Vibrational levels v = 0 to 7 of ¹⁴N¹⁸O⁺

The ¹Σ⁺ state of ¹⁴N¹⁸O⁺, not rotating, is modelled in cm⁻¹ on the whole line by

H = −15.6 d²/dx² + V, V = 85200y² − 2000y⁴ + 2000y⁵ + 10000y⁶, y = 1 − e⁻ˣ < 1.

Here x = 2.7(r − 1.068) for a bond length r in Å, and the reduced mass 7.8758 u gives the kinetic coefficient K = 15.6. V was fitted to CCSD(T)/def2-TZVPP energies from 0.91 to 1.30 Å (rms error 10 cm⁻¹ about its unrounded minimum) and made to keep a single well outside that range; the rounded numbers define H.

Enclose the eigenvalues E₀ < … < E₇. Could a single Morse curve have these 8 levels? All claims are about this model, not about experiment.

Bounds, including derived ones and any figure marked "at least", are rounded outwards (lower ones down, upper ones up). Unless stated otherwise, widths and differences come from the printed numbers.

A lower bound on E₇ from a trial function needs one on E₈ first. The Morse curve M = 85000y² lies under V, since V − M ≈ 200y² − 2000y⁴ + 2000y⁵ + 10000y⁶ is never negative for y ≤ 1 (Sturm's theorem). Its levels, 2303.041(v + ½) − 15.6(v + ½)², are lower bounds by the min–max principle: E₀ ≥ 1147.6, E₁ ≥ 3419.4, E₂ ≥ 5660.1, E₃ ≥ 7869.5, E₄ ≥ 10047.7, E₅ ≥ 12194.8, E₆ ≥ 14310.6, E₇ ≥ 16395.3 and E₈ ≥ 18448.7.

As trial functions take φ_v = exp(−(73.414 − v)x − 73.9e⁻ˣ) L_v^(146.828 − 2v)(147.8e⁻ˣ), with L a Laguerre polynomial. They are the eigenfunctions of a Morse curve close to 85195(y + 0.000189)², and their mean energies ε and variances σ² are rational. Kato's inequalities, ε − σ²/(β − ε) ≤ E_v ≤ ε + σ²/(ε − α) for E_(v−1) ≤ α < ε < β ≤ E_(v+1), pass each level's best bound so far to its neighbour. Going down, the first step is 16415.07457 − 126.29/(18448.7 − 16415.07457) for E₇. Going up from E₀ ≤ 1148.7477, the first step is 3422.51080 + 19.78/2273.7631 for E₁.

v | ε | σ² | lower | upper
0 | 1148.74763 | 6.711 | 1148.7446 | 1148.7477
1 | 3422.51080 | 19.78 | 3422.5019 | 3422.5195
2 | 5664.64131 | 30.843 | 5664.6273 | 5664.6551
3 | 7875.56424 | 37.487 | 7875.5470 | 7875.5812
4 | 10055.68716 | 38.722 | 10055.6691 | 10055.7050
5 | 12205.40042 | 39.100 | 12205.3819 | 12205.4187
6 | 14325.07735 | 55.586 | 14325.0507 | 14325.1036
7 | 16415.07457 | 126.29 | 16415.0124 | 16415.1350

Lehmann's method uses all functions at once: if (H − λ)(H − 18448.7) is negative on a j-dimensional space, at least j levels lie between λ and 18448.7, and as at most 8 lie below that, E_(8−j) > λ. Take exp(−(66.414 + k)x − 73.9e⁻ˣ) for k = 0, …, N − 1, which span φ₀ to φ₇ at N = 8. With Ritz values from above, the widths for some of the levels, in parts per million of the fundamental (2274 cm⁻¹), are as follows. The first row is the table above, and the others are taken before rounding. Only the first row's time includes optimizing the exponents.

functions | E₀ | E₁ | E₃ | E₅ | E₆ | E₇ | time
one each | 1.4 | 7.7 | 15 | 16 | 23 | 54 | 900 ms
N = 8 | <0.001 | <0.001 | 0.043 | 1.8 | 4.8 | 24 | 10 ms
N = 12 | <0.001 | <0.001 | <0.001 | 0.026 | 0.46 | 3.8 | 20 ms
N = 16 | <0.001 | <0.001 | <0.001 | <0.001 | <0.001 | 0.0019 | 30 ms

For v = 4, ε is provably below E_v (by 0.00044), so the mean alone would have been a false upper bound. The best of these enclosures for ¹⁴N¹⁸O⁺, rounded outwards, are:

v | E_v | E_v − 2E_(v−1) + E_(v−2)
0 | [1148.7447, 1148.7448] | –
1 | [3422.5081, 3422.5082] | –
2 | [5664.6392, 5664.6393] | [−31.6325, −31.6321]
3 | [7875.5633, 7875.5634] | [−31.2072, −31.2068]
4 | [10055.6876, 10055.6877] | [−30.8000, −30.7996]
5 | [12205.4003, 12205.4004] | [−30.4118, −30.4114]
6 | [14325.0711, 14325.0712] | [−30.0421, −30.0417]
7 | [16415.0501, 16415.0502] | [−29.6920, −29.6916]

A Morse spectrum has equal second differences, so these levels are not one. Extrapolating it from the lowest three gives 21E₂ − 35E₁ + 15E₀ for v = 7. That lies in [16400.8067, 16400.8138], and is too low by at least 14 cm⁻¹.

Gaps and ratios use the printed bounds unless stated. Intermediate decimals and uncertified values are each rounded from full precision.